Replacing the long-range repulsion in a C₁₂H₁₀ hydrocarbon with one square and one hexagon by a short-range lower bound

The molecule is C₁₂H₁₀, with the SMILES C=C1C=CC(C2=CC=C2)=CC1=C. Its 12 carbons, numbered in that order, have one π orbital each, and the 13 bonds are 1–2–…–9, 10–11–12, 2–11, 5–10 and 6–9. The Hamiltonian is H = −Σ tᵢⱼhᵢⱼ + U Σ nᵢ↑nᵢ↓ + Σ Vᵢⱼ(nᵢ − 1)(nⱼ − 1), where hᵢⱼ = Σσ (c†ᵢσ cⱼσ + h.c.) hops along a bond. The hopping tᵢⱼ is 2.6 eV on 1–2, 3–4, 5–10 and 11–12, 2.2 eV on 2–3, 2–11, 4–5, 5–6 and 10–11, and 2.4 eV on the other bonds, with U = 11.26 eV. The geometry is idealized as flat, with bonds of 1.4 Å, regular rings and radial bonds from the rings; 4–5–6–9 is trans. The last sum has each pair of atoms once. At r Å apart, Vᵢⱼ is Ohno's form U/√(1 + (Ur/14.4)²) rounded to 0.01 eV, which at the shortest distances gives 7.59 eV at 1.40 Å, 6.11 eV at 1.98 Å and 5.25 eV at 2.425 Å.

E₀ is the lowest energy of this finite Pariser–Parr–Pople model with 12 π electrons. How much of the repulsion can a short-range model keep, while staying below it as an operator?

Bounds are rounded outwards (lower ones down, upper ones up), and the uniform repulsion W is rounded down. Errors come from the printed numbers.

Up to one-body terms the repulsion is ½Σᵢⱼ Vᵢⱼnᵢnⱼ, with Vᵢᵢ = U. Some of its rows are:
atom 1: 11.26, 7.59, 5.25, 3.67, 3.28, 2.51, 2.12, 1.87, 2.12, 3.67, 5.25, 4.68
atom 2: 7.59, 11.26, 7.59, 5.25, 4.68, 3.28, 2.65, 2.28, 2.65, 5.25, 7.59, 5.25
atom 3: 5.25, 7.59, 11.26, 7.59, 5.25, 3.67, 3.08, 2.50, 2.79, 4.68, 5.25, 3.67
atom 4: 3.67, 5.25, 7.59, 11.26, 7.59, 5.25, 4.30, 3.24, 3.60, 5.25, 4.68, 3.28
atom 5: 3.28, 4.68, 5.25, 7.59, 11.26, 7.59, 4.99, 3.98, 4.99, 7.59, 5.25, 3.67
atom 6: 2.51, 3.28, 3.67, 5.25, 7.59, 11.26, 7.59, 6.11, 7.59, 5.25, 3.67, 2.87

Put xᵢ = nᵢ − 1, so that Σxᵢ = 0; all eigenvalues below are on such neutral vectors. If V − W is positive semidefinite on them, dropping ½x·(V − W)x can only lower the energy. This is Onsager's argument, and it leaves the repulsion W and a one-body potential. The simpler model's ground state, tried in the full H, also gives an upper bound. A uniform on-site W can be as large as V's least eigenvalue, 1.632 eV, whose charge pattern is (0.11, −0.36, 0.26, −0.30, 0.48, −0.36, 0.18, −0.13, 0.19, −0.33, 0.37, −0.10). With W = 1.63 eV, the dropped term's mean in H's numerical ground state is spread over V's eigenvectors as follows.

eigenvalue v | ⟨x²⟩ along it | ½(v − 1.63)⟨x²⟩
1.632 | 0.6830 | 0.001
1.944 | 0.5401 | 0.085
2.584 | 0.5361 | 0.256
2.887 | 0.5596 | 0.352
3.980 | 0.4142 | 0.487
4.790 | 0.3586 | 0.567
5.256 | 0.3414 | 0.619
5.967 | 0.2258 | 0.490
10.402 | 0.1298 | 0.569
11.450 | 0.1258 | 0.618
22.383 | 0.0394 | 0.409

A small semidefinite program then chooses, for each of three ranges, a W that is positive semidefinite on neutral vectors and makes that mean nearly least, and V − W ⪰ 0 is checked exactly after rounding. The longest-ranged W is not shown. The table has each entry where some W isn't 0.

atom or pair | V | W on-site | W up to one bond
1 | 11.26 | 4.93 | 5.65
2 | 11.26 | 0.23 | 4.54
3 | 11.26 | 2.81 | 3.75
4 | 11.26 | 2.22 | 4.89
5 | 11.26 | 0.18 | 4.29
6 | 11.26 | 1.90 | 2.36
7 | 11.26 | 1.53 | 4.30
8 | 11.26 | 3.00 | 6.85
9 | 11.26 | 1.28 | 4.88
10 | 11.26 | 3.53 | 3.71
11 | 11.26 | 0.13 | 4.37
12 | 11.26 | 5.08 | 5.24
1–2 | 7.59 | 0 | 1.82
2–3 | 7.59 | 0 | 1.21
2–11 | 7.59 | 0 | 1.47
3–4 | 7.59 | 0 | 1.50
4–5 | 7.59 | 0 | 1.77
5–6 | 7.59 | 0 | 1.10
5–10 | 7.59 | 0 | 1.11
6–9 | 7.59 | 0 | 0.46
7–8 | 7.59 | 0 | 2.24
8–9 | 7.59 | 0 | 2.44
10–11 | 7.59 | 0 | 1.26
11–12 | 7.59 | 0 | 1.50

Each interacting model's energy is certified by Barta's inequality in Lieb's cone of spin-reflection-positive states, in about 4.8 s. The best determinant found, which breaks spin symmetry with |n↑ − n↓| up to 0.65, gives −24.138 eV, which is 1.515 eV above the last row's upper bound. Errors are measured from that bound, as shares of this correlation energy.

W | largest eigenvalue of V − W | dropped term's mean in H's state | Σ⟨nᵢ↑nᵢ↓⟩ in the simpler model | E₀ ≥ | E₀ ≤ | lower bound's error
none (Hartree) | 22.38 | 7.673 | degenerate | −35.271 | – | 635%
uniform on-site | 20.75 | 4.453 | 2.47 | −30.972 | −24.463 | 351%
on-site | 20.36 | 3.429 | 2.31 | −29.723 | −24.774 | 269%
up to one bond | 15.12 | 1.403 | 2.13 | −27.219 | −25.440 | 103%
up to two bonds | 9.99 | 0.745 | 2.05 | −26.452 | −25.591 | 53%
all of V | 0.00 | 0.000 | 1.98 | −25.654 | −25.653 | –

Cutting V off in the fluctuations x, while keeping the one-body potential, isn't safe. Taking U alone or U and the bonds' Vᵢⱼ as W leaves least eigenvalues of −9.63 and −11.36 eV in V − W, and gives energies of about −15.331 and −40.476 eV, the first of which is above E₀.